Charge transfer with five strictly correlated electrons on 9 sites of a Lieb lattice

A finite lattice model has five electrons, at most two per site. The sites are A (2,0), B (0,1), C (1,1), D (2,1), E (4,1), F (2,2), G (4,2), H (4,3), J (5,3):

      A
  B C D   E
      F   G
          H J

The Coulomb pair energy 36/r is rounded to w = 36, 25, 18, 16, 13, 12, 11, 10, 9, 9, 8, 8, 7 at squared distances r² = 1, 2, 4, 5, 8, 9, 10, 13, 16, 17, 18, 20, 29. A pair on one site has w = 50. For 0 ≤ x ≤ 0.9 the mean occupations are ρ = A 0.6, B 0.1 + x, C 0.6, D 1 − x, E x, F 0.9 − x, G 0.5, H 1 − x, J 0.3 + x. A plan is a mixture of configurations (lists of occupied sites) with these means, and V(x) is the least mean repulsion of any plan.

The pair energies are
   A  B  C  D  E  F  G  H  J
A 50 16 25 36 16 18 13 10  8
B    50 36 18  9 16  9  8  7
C       50 36 12 25 11 10  8
D          50 18 36 16 13 10
E             50 16 36 18 16
F                50 18 16 11
G                   50 36 25
H                      50 36
J                         50

Lower bounds. For a potential u on the sites, let c be the least of repulsion minus summed u over the 882 configurations. Averaging over a plan gives V(x) ≥ c + Σ u_i ρ_i(x), a line of slope u_B + u_E + u_J − u_D − u_F − u_H. Each u below is optimal at the stated x, and a configuration that attains c is in brackets.
1. At x = 0, u = (33, 0, 40, 68, 8, 48, 25, 30, 9) has c = 225 − 219 = 6 (ACDFH) and Σuρ = 200.2 − 129x, so V ≥ 206.2 − 129x.
2. At x = 0.9, u = (6, 6, 20, 14, 17, 0, 22, 11, 20) has c = 153 − 69 = 84 (ABCEJ) and Σuρ = 58.2 + 18x, so V ≥ 142.2 + 18x.
3. Lines 1 and 2 cross at x ≈ 0.44, where u = (9, 2, 25, 30, 0, 11, 13, 17, 0) has c = 162 − 58 = 104 (ABDEH) and Σuρ = 84 − 56x, so V ≥ 188 − 56x.
4. Lines 1 and 3 cross at x ≈ 0.25, where u = (25, 0, 32, 59, 19, 45, 34, 39, 20) has c = 166 − 160 = 6 (ACEFH) and Σuρ = 195.7 − 104x, so V ≥ 201.7 − 104x.
5. Lines 2 and 3 cross at x ≈ 0.62, where u = (4, 1, 23, 20, 13, 5, 20, 9, 0) has c = 160 − 50 = 110 (ABCEH) and Σuρ = 59.8 − 20x, so V ≥ 169.8 − 20x.
6. Lines 1 and 4 cross at x = 0.18, where u = (31, 0, 38, 65, 6, 46, 22, 27, 7) has c = 187 − 169 = 18 (ABDFH) and Σuρ = 187.9 − 125x, so V ≥ 205.9 − 125x.
7. Lines 3 and 4 cross at x ≈ 0.29, where u = (24, 0, 23, 49, 19, 35, 34, 39, 20) has c = 143 − 117 = 26 (ABEFH) and Σuρ = 170.7 − 84x, so V ≥ 196.7 − 84x.
8. Lines 3 and 5 cross at x ≈ 0.51, where u = (7, 3, 25, 25, 13, 7, 20, 9, 0) has c = 160 − 57 = 103 (ABCEH) and Σuρ = 69.8 − 25x, so V ≥ 172.8 − 25x.
9. Lines 2 and 5 cross at x ≈ 0.73, where u = (1, 0, 20, 15, 12, 0, 17, 6, 14) has c = 153 − 47 = 106 (ABCEJ) and Σuρ = 46.3 + 5x, so V ≥ 152.3 + 5x.
10. Lines 3 and 7 cross at x ≈ 0.31, where u = (8, 3, 26, 30, 0, 13, 15, 20, 1) has c = 175 − 76 = 99 (ABDGH) and Σuρ = 90.2 − 59x, so V ≥ 189.2 − 59x.
11. Lines 3 and 8 cross at x ≈ 0.49, where u = (9, 2, 25, 27, 0, 8, 13, 17, 0) has c = 160 − 53 = 107 (ABCEH) and Σuρ = 78.3 − 50x, so V ≥ 185.3 − 50x.
12. Lines 2 and 9 cross at x ≈ 0.78, where u = (6, 5, 20, 15, 17, 0, 22, 11, 19) has c = 153 − 67 = 86 (ABCEJ) and Σuρ = 58.8 + 15x, so V ≥ 144.8 + 15x.

Upper bounds. At both ends, and wherever the highest line changes, a plan attains it:
x = 0: 0.3 ADFHJ + 0.3 CDFGH + 0.2 ACDFH + 0.1 ACFGH + 0.1 BDDGH costs 0.3·194 + 0.3·217 + 0.2·225 + 0.1·182 + 0.1·197 = 206.2.
Lines 1 and 6, x = 0.3/4 = 0.075: 0.25 ACFGH + 0.225 ADFHJ + 0.175 BDDGH + 0.125 ACDFH + 0.075 CDEFH + 0.075 CDFGJ + 0.075 CDFHJ costs 0.25·182 + 0.225·194 + 0.175·197 + 0.125·225 + 0.075·200 + 0.075·196 + 0.075·201 = 196.525.
Lines 6 and 4, x = 4.2/21 = 0.2: 0.3 BDDGH + 0.2 ACEFH + 0.2 ACFGJ + 0.1 ACFHJ + 0.1 ADFHJ + 0.1 CDFHJ costs 0.3·197 + 0.2·166 + 0.2·162 + 0.1·167 + 0.1·194 + 0.1·201 = 180.9.
Lines 4 and 7, x = 5/20 = 0.25: 0.25 ACFGJ + 0.25 BDDGH + 0.2 ACFHJ + 0.15 ACEFH + 0.05 BDDHJ + 0.05 BDEFH + 0.05 DDEHJ costs 0.25·162 + 0.25·197 + 0.2·167 + 0.15·166 + 0.05·183 + 0.05·168 + 0.05·202 = 175.7.
Lines 7 and 10, x = 7.5/25 = 0.3: 0.3 ACFGJ + 0.2 ACEFH + 0.2 BDDGH + 0.1 ACFHJ + 0.1 BDDHJ + 0.1 BDEHJ costs 0.3·162 + 0.2·166 + 0.2·197 + 0.1·167 + 0.1·183 + 0.1·153 = 171.5.
Lines 10 and 3, x = 1.2/3 = 0.4: 0.4 ACFGJ + 0.2 BDEHJ + 0.1 ABDGH + 0.1 ACEFH + 0.1 BCDEH + 0.1 BDDHJ costs 0.4·162 + 0.2·153 + 0.1·175 + 0.1·166 + 0.1·178 + 0.1·183 = 165.6.
Lines 3 and 11, x = 2.7/6 = 0.45: 0.45 ACFGJ + 0.25 BDEHJ + 0.15 BCDEH + 0.05 ABDEH + 0.05 ABDGH + 0.05 ABDHJ costs 0.45·162 + 0.25·153 + 0.15·178 + 0.05·162 + 0.05·175 + 0.05·162 = 162.8.
Lines 11 and 8, x = 12.5/25 = 0.5: 0.4 ACFGJ + 0.3 BDEHJ + 0.1 ABCEH + 0.1 ABDGJ + 0.1 BCDEH costs 0.4·162 + 0.3·153 + 0.1·160 + 0.1·158 + 0.1·178 = 160.3.
Lines 8 and 5, x = 3/5 = 0.6: 0.3 BDEHJ + 0.2 ABCGJ + 0.2 ACFGJ + 0.1 ABCEH + 0.1 ACEFJ + 0.1 BDEGJ costs 0.3·153 + 0.2·158 + 0.2·162 + 0.1·160 + 0.1·155 + 0.1·164 = 157.8.
Lines 5 and 9, x = 17.5/25 = 0.7: 0.3 ABCGJ + 0.2 ABEFJ + 0.2 BDEHJ + 0.1 ACEHJ + 0.1 BDEGJ + 0.1 CCEGJ costs 0.3·158 + 0.2·133 + 0.2·153 + 0.1·159 + 0.1·164 + 0.1·189 = 155.8.
Lines 9 and 12, x = 7.5/10 = 0.75: 0.25 ABCGJ + 0.15 ABEFJ + 0.15 BCEGJ + 0.15 BDEHJ + 0.1 ACEHJ + 0.1 BDEGJ + 0.05 ABCEJ + 0.05 ACEJJ costs 0.25·158 + 0.15·133 + 0.15·169 + 0.15·153 + 0.1·159 + 0.1·164 + 0.05·153 + 0.05·167 = 156.05.
Lines 12 and 2, x = 2.6/3 = 13/15: 4/15 BCEGJ + 1/6 ABCEJ + 2/15 ABCGJ + 2/15 ABEHJ + 2/15 BDEJJ + 0.1 ABEGJ + 1/30 ABEFJ + 1/30 ACEJJ costs (4/15)·169 + (1/6)·153 + (2/15)·158 + (2/15)·144 + (2/15)·161 + 0.1·155 + (1/30)·133 + (1/30)·167 = 157.8.
x = 0.9: 0.3 BCEGJ + 0.2 ABCEJ + 0.1 ABCGJ + 0.1 ABEGJ + 0.1 ABEHJ + 0.1 ABEJJ + 0.1 BDEJJ costs 0.3·169 + 0.2·153 + 0.1·158 + 0.1·155 + 0.1·144 + 0.1·153 + 0.1·161 = 158.4.
Mixing neighbouring plans attains it in between, so V is exact throughout. Its greatest sag below its end-to-end chord is 19.5, and relative to that the largest gap was 70% with 2 lines, 21% with 3 or 4, 3.6% with 5 or 6, 3.4% with 7 or 8 and 1.4% with 9 to 11.

At a kink two potentials are optimal, so their difference stops a combination of counts n from fluctuating:
x | slope | in every optimal plan
0.075 | −129 → −125 | 2n(B) − n(DGH) = −2
0.2 | −125 → −104 | 19n(EJ) + 18n(GH) + 6n(B) + 5n(F) = 42, and also n(ACD) = 2
0.25 | −104 → −84 | 10n(DF) + 9n(C) + n(A) = 20, and also n(ADF) = 2
0.3 | −84 → −59 | 22n(BC) + 3n(A) − 3n(F) = 22, and also n(BC) = 1
0.4 | −59 → −56 | 2n(A) + n(DE) − n(FG) − 2n(H) = 0, and also n(DEFG) = 2
0.45 | −56 → −50 | n(DF) = 1
0.5 | −50 → −25 | 15n(E) + 9n(G) + 3n(B) + 2n(CJ) + n(F) − 6n(H) = 14, and also n(EG) = 1
0.6 | −25 → −20 | 5n(D) + 3n(A) + 2n(BCF) = 7, and also n(AD) = 1
0.7 | −20 → 5 | 17n(J) + 2n(BE) − 2n(DF) = 19, and also n(J) = 1
0.75 | 5 → 15 | n(CDF) = 1
13/15 | 15 → 18 | n(BJ) − n(D) = 2
For any bias b between −84 and −59, V(x) − bx is least at x = 0.3.